One qubit and one mode with transverse coupling

With Pauli matrices X, Y, Z and an untruncated oscillator a, in units of a's quantum,
H = Z + a†a + 1.5X(a + a†).
Bound the ground energy E from below, by sums of squares and by constraints on the ground state's moments.

Bounds are rounded outwards (lower ones down, upper ones up). Gaps and percentages come from the printed numbers, unless stated otherwise.

H is real and commutes with Z(−1)^(a†a). A Ritz state with up to 16 quanta gives E ≤ −2.39244, which is S ≈ 1.39 below the uncoupled level at −1.000. Dropping the square A†A with A = 1.5X + a leaves −2.25 + Z, so E ≥ −3.2500, a gap of 0.62 S.

Any other squares A†A may be dropped too, if what remains acts on the qubit alone. Letting A combine a, a† and qubit operators of the same symmetry gives −2.6011, closing 76% of that gap. Further terms in A, the best pair first:
Za and Za†: −2.4693, 91% closed.

Rounded, such a certificate is H = R + Σ Qᵢⱼvᵢ†vⱼ, with Q positive semidefinite and given by its lower triangle:
v = (X, iY, a, a†, Za, Za†),
Q = [1.22; −0.54, 1.22; 0.66, −0.09, 0.46; 0.09, −0.09, 0, 0.04; −0.09, 0.66, 0.04, 0, 0.46; −0.09, 0.09, 0, −0.04, 0, 0.04].
Expanding reproduces H's terms with oscillators, here up to adjoints:
Xa: 0.66 + 0.09 + 0.66 + 0.09 = 1.5
a†a: 0.46 + 0.04 + 0.46 + 0.04 = 1
iYa: 0.09 − 0.09 + 0.09 − 0.09 = 0
Za†a: 2·0.04 − 2·0.04 = 0
What remains is R = −2.52, so E ≥ −2.52. This short version closes 85% of the first gap.

Allowing every A that is linear in the oscillator is the same as minimizing ⟨H⟩ over moments of degree 2 with all ⟨A†A⟩ ≥ 0, and gives −2.4693. An eigenstate also has ⟨[H, O]⟩ = 0, which that optimum violates. For example, with shares from unrounded bounds:
[H, Xa] = −1.5 − Xa + 2iYa has the mean 0.19. Imposed alone, it closes 48% of what is left.
[H, iYa] = −1.5Z + 2Xa − iYa − 3(Za² + Za†a) has the mean 0.19. Imposed alone, it closes under 1% of what is left.
A ground state has ⟨O†[H, O]⟩ ≥ 0 as well, since O cannot lower its energy. One case limits the fourth moment:
O = a²: ⟨3Xa†²a + 2a†²a²⟩ ≤ 0.

In the table O runs over the products whose commutator fits the degree, and ⟨Oᵢ†[H, Oⱼ]⟩ is a positive matrix.
constraints | moments | lower bound | gap/S | time
degree 2: squares | 7 | −2.4693 | 0.055 | 9 ms
and [H, O] | 7 | −2.4035 | 0.0080 | 10 ms
and O†[H, O] | 7 | −2.4035 | 0.0080 | 20 ms
degree 4: squares alone | 17 | −2.4693 | 0.055 | 20 ms
and O†[H, O] for O = a² | 17 | −2.4093 | 0.012 | 20 ms
and [H, O] | 17 | −2.3963 | 0.0028 | 20 ms
and O†[H, O] | 17 | −2.3937 | 9.1e-4 | 30 ms
Squares of degree 4 alone gain nothing, as their quartic terms cannot cancel. The solver's residuals are bounded with the ground state's ‖aᵏψ‖ ≤ 1.5ᵏ, which follows from taking those powers for O. Maximizing ⟨H⟩ under the last row's constraints gives E ≤ −2.377 with no trial state.

With ⟨H⟩ held below the Ritz bound, the sixth row encloses these moments of the equal mixture of ground states:
moment | first row's optimum (uncertified) | proved
⟨Z⟩ | −0.328 | [−0.31, −0.27]
⟨Xa⟩ | −1.358 | [−1.37, −1.30]
⟨a²⟩ | 2.037 | [1.95, 2.05]
⟨a†a⟩ | 1.933 | [1.82, 1.97]